LiH³⁺ at a bond length of 5, 5gδ state: a lower bound for an excited state, by cutting at its nodes

An electron moves around two fixed nuclei on the z axis: A, of charge 3, at z = −2.5, and B, of charge 1, at z = 2.5. Its distances are a from A and b from B. In atomic units, without the constant Coulomb energy between A and B,
  H = −∇²/2 + V, with V = −3/a − 1/b.
Use the prolate spheroidal coordinates λ = (a + b)/5 and μ = (a − b)/5, and let p = λ² − μ², so that λ ≥ 1, −1 ≤ μ ≤ 1 and V = 4μ/(5p) − 8λ/(5p). The eigenfunctions with angular momentum 2 about the axis can be taken to be (x + iy)² times a function of λ times a function of μ. E is the energy of the one with no nodes in λ and two nodes in μ, named here by its united-atom limit. Numerically, E ≈ −0.325103 (computed). The task is to prove E ≥ −0.3253 without a basis set.

With the factor (x + iy)² taken out, 12.5p(H + 0.3253) acts as the sum of
  L = −(λ² − 1)∂²/∂λ² − 6λ∂/∂λ + 4.06625λ² − 20λ and
  M = −(1 − μ²)∂²/∂μ² + 6μ∂/∂μ + 10μ − 4.06625μ².
Let F be L's eigenvalue with no nodes, and G be M's with two nodes. If −0.3253 is replaced by a higher energy, F + G falls, because p > 0, and it vanishes at E. So the claim is that F + G ≥ 0. Numerically F ≈ −12.6534 and G ≈ 12.6679, so the two lower bounds can afford to lose 0.0145 between them.

To bound an eigenvalue with n nodes, cut the range at any n points. Vanishing there is n conditions, so by the min–max principle the eigenvalue is at least the lowest of the pieces' own lowest eigenvalues, for functions that vanish at the cuts. Nothing is lost if the cuts are at the true nodes. By Barta's inequality, a piece's lowest eigenvalue is at least the infimum of w = Lφ/φ, or Mφ/φ, for any smooth φ that is positive inside it. Take φ to be exp(−S) times a factor that vanishes at the cuts, with separate coefficients in S on each piece. Each round works on one variable, and first tries moving its cuts, if any are free to move. If there are none, or that wins back too little of the loss, it adds a term instead. The terms to try are drawn at random from a short list, with some constants sized from the computed mean of λ. They are judged by the total over the pieces, since moving the cuts can share out a gain. Optimized values are only computed. The losses come from the printed numbers, as does the final percentage, which is rounded up.

λ needs no cut.
On λ ≥ 1, with φ = exp(−αλ),
  w = −α²(λ² − 1) + (6α − 20)λ + 4.06625λ².
The best choice is α ≈ 1.34, for which inf w ≈ −13.95.

First cut μ at the nodes of the united atom's spherical harmonic, μ = −0.38 and 0.38. With only μ in S, some piece has no bound (computed), so include μ² too.
On −1 ≤ μ ≤ −0.38, with φ = (−0.38 − μ) exp(−αμ − βμ²),
  w = 2β(1 − μ²) + (10 − 6α)μ − (12β + 4.06625)μ² − 2α(1 − μ²)/(−0.38 − μ) − 6μ/(−0.38 − μ) − 4βμ(1 − μ²)/(−0.38 − μ) − (1 − μ²)(α + 2βμ)².
The best choice is α ≈ 1.24 and β ≈ −0.120, for which inf w ≈ 4.4.
On −0.38 ≤ μ ≤ 0.38, with φ = (0.38 + μ)(0.38 − μ) exp(−αμ − βμ²),
  w = 2β(1 − μ²) + (10 − 6α)μ − (12β + 4.06625)μ² − (14μ² − 2)/((0.38 + μ)(0.38 − μ)) − 4αμ(1 − μ²)/((0.38 + μ)(0.38 − μ)) − 8βμ²(1 − μ²)/((0.38 + μ)(0.38 − μ)) − (1 − μ²)(α + 2βμ)².
The best choice is α ≈ 0.209 and β ≈ −0.298, for which inf w ≈ 13.1.
On 0.38 ≤ μ ≤ 1, with φ = (μ − 0.38) exp(−αμ − βμ²),
  w = 2β(1 − μ²) + (10 − 6α)μ − (12β + 4.06625)μ² + 2α(1 − μ²)/(μ − 0.38) + 6μ/(μ − 0.38) + 4βμ(1 − μ²)/(μ − 0.38) − (1 − μ²)(α + 2βμ)².
The best choice is α ≈ −1.32 and β ≈ 0.380, for which inf w ≈ 19.0.

Round 1. The bounds lose 1.3 on F and 8.3 on G, so work on G. The lowest piece is −1 ≤ μ ≤ −0.38. A piece's level rises as it shrinks, so adjust the cuts numerically, towards equal bounds. Rounded, the new cuts are at μ = −0.5716 and 0.1451, and inf w on the pieces is 12.547, 12.546 and 12.548.

Round 2. The bounds lose 1.3 on F and 0.12 on G, so work on F. The best S is about 1.33λ, for which w is −8.7, −12.0, −13.6, 13.9 and 197.1 at λ = 1.1, 1.7, 3, 6.1 and 12.2. Try another term in S:
  term | inf w
  ln(3 + λ) | −13.267
  1/λ | −13.278
  λ² | not tried, as it would send w to −∞ for large λ
  1/(3 + λ) | −12.787
  1/(1 + λ) | −12.785
Keep 1/(1 + λ), so that S = αλ + β/(1 + λ).

Round 3. The bounds lose 0.13 on F and 0.12 on G, so work on F. The best S is about 1.71λ + 4.74/(1 + λ), for which w is −12.76, −12.65, −12.76, −5.15 and 66.36 at λ = 1.1, 1.7, 3, 6.1 and 12.2. Try another term in S:
  term | inf w
  ln(λ) | −12.7799
  ln(1 + λ) | −12.6603
  ln(3 + λ) | −12.6572
  1/λ | −12.6875
Keep ln(3 + λ), so that S = αλ + β/(1 + λ) + γ ln(3 + λ).

Round 4. The bounds lose 0.0038 on F and 0.12 on G, so work on G. An attempt to move the cuts gains little. The piece whose bound is furthest below its own computed level is 0.1451 ≤ μ ≤ 1, where the best S is about −0.153μ + 0.11μ², for which w is 22.70, 12.76, 12.58, 12.71 and 12.65 at μ = 0.19, 0.38, 0.57, 0.76 and 0.93. Try another term in S:
  term | inf w on each piece
  μ⁴ | 12.618, 12.557, 12.698
  ln(1 + μ²) | 12.624, 12.559, 12.722
  1/(2 − μ) | 12.623, 12.570, 12.689
Keep ln(1 + μ²), which has the highest total, so that S = αμ + βμ² + γ ln(1 + μ²).

Round 5. The bounds lose 0.0038 on F and 0.11 on G, so work on G. The lowest piece is −0.5716 ≤ μ ≤ 0.1451. A piece's level rises as it shrinks, so adjust the cuts numerically, towards equal bounds. Rounded, the new cuts are at μ = −0.57213 and 0.14207, and inf w on the pieces is 12.6587, 12.6581 and 12.6586.

Round 6. The bounds lose 0.0038 on F and 0.0098 on G, so work on G. An attempt to move the cuts gains little. The piece whose bound is furthest below its own computed level is 0.14207 ≤ μ ≤ 1, where the best S is about −0.513078μ + 0.002μ² + 0.546 ln(1 + μ²), for which w is 14.9254, 12.6587, 12.6668, 12.6595 and 12.6867 at μ = 0.18, 0.37, 0.57, 0.76 and 0.93. Try another term in S:
  term | inf w on each piece
  μ⁶ | 12.6597, 12.6606, 12.6612
  μ³ | 12.6598, 12.6645, 12.6613
  μ⁴ | 12.6598, 12.6608, 12.6620
  1/(2 + μ) | 12.6596, 12.6615, 12.6692
Keep 1/(2 + μ), which has the highest total, so that S = αμ + βμ² + γ ln(1 + μ²) + δ/(2 + μ).

The bounds are now about −12.6572 and 12.6596, whose sum is safely positive. So it is enough to prove F ≥ −12.658 and G ≥ 12.658. On each piece, try subsets of the terms, and keep the fewest that leave room for rounding. Round their coefficients one at a time, optimizing the rest again. With these rounded coefficients, each piece's inequality is one for a polynomial on an interval, and is proved by Bernstein subdivision:
  λ ≥ 1: φ = exp(−S) with S = 2.0163λ + 3.66/(1 + λ) − 2.12 ln(3 + λ) gives w ≥ −12.658
  −1 ≤ μ ≤ −0.57213: φ = (−0.57213 − μ) exp(−S) with S = 4.0293μ + 0.275μ² + 1.36 ln(1 + μ²) gives w ≥ 12.658
  −0.57213 ≤ μ ≤ 0.14207: φ = (0.14207 − μ)(0.57213 + μ) exp(−S) with S = 1.043μ − 0.1591μ² + 0.15/(2 + μ) gives w ≥ 12.658
  0.14207 ≤ μ ≤ 1: φ = (μ − 0.14207) exp(−S) with S = −0.5144μ + 0.55 ln(1 + μ²) gives w ≥ 12.658
Hence F + G ≥ 0, and E ≥ −0.3253, which is within 0.061% of the computed E.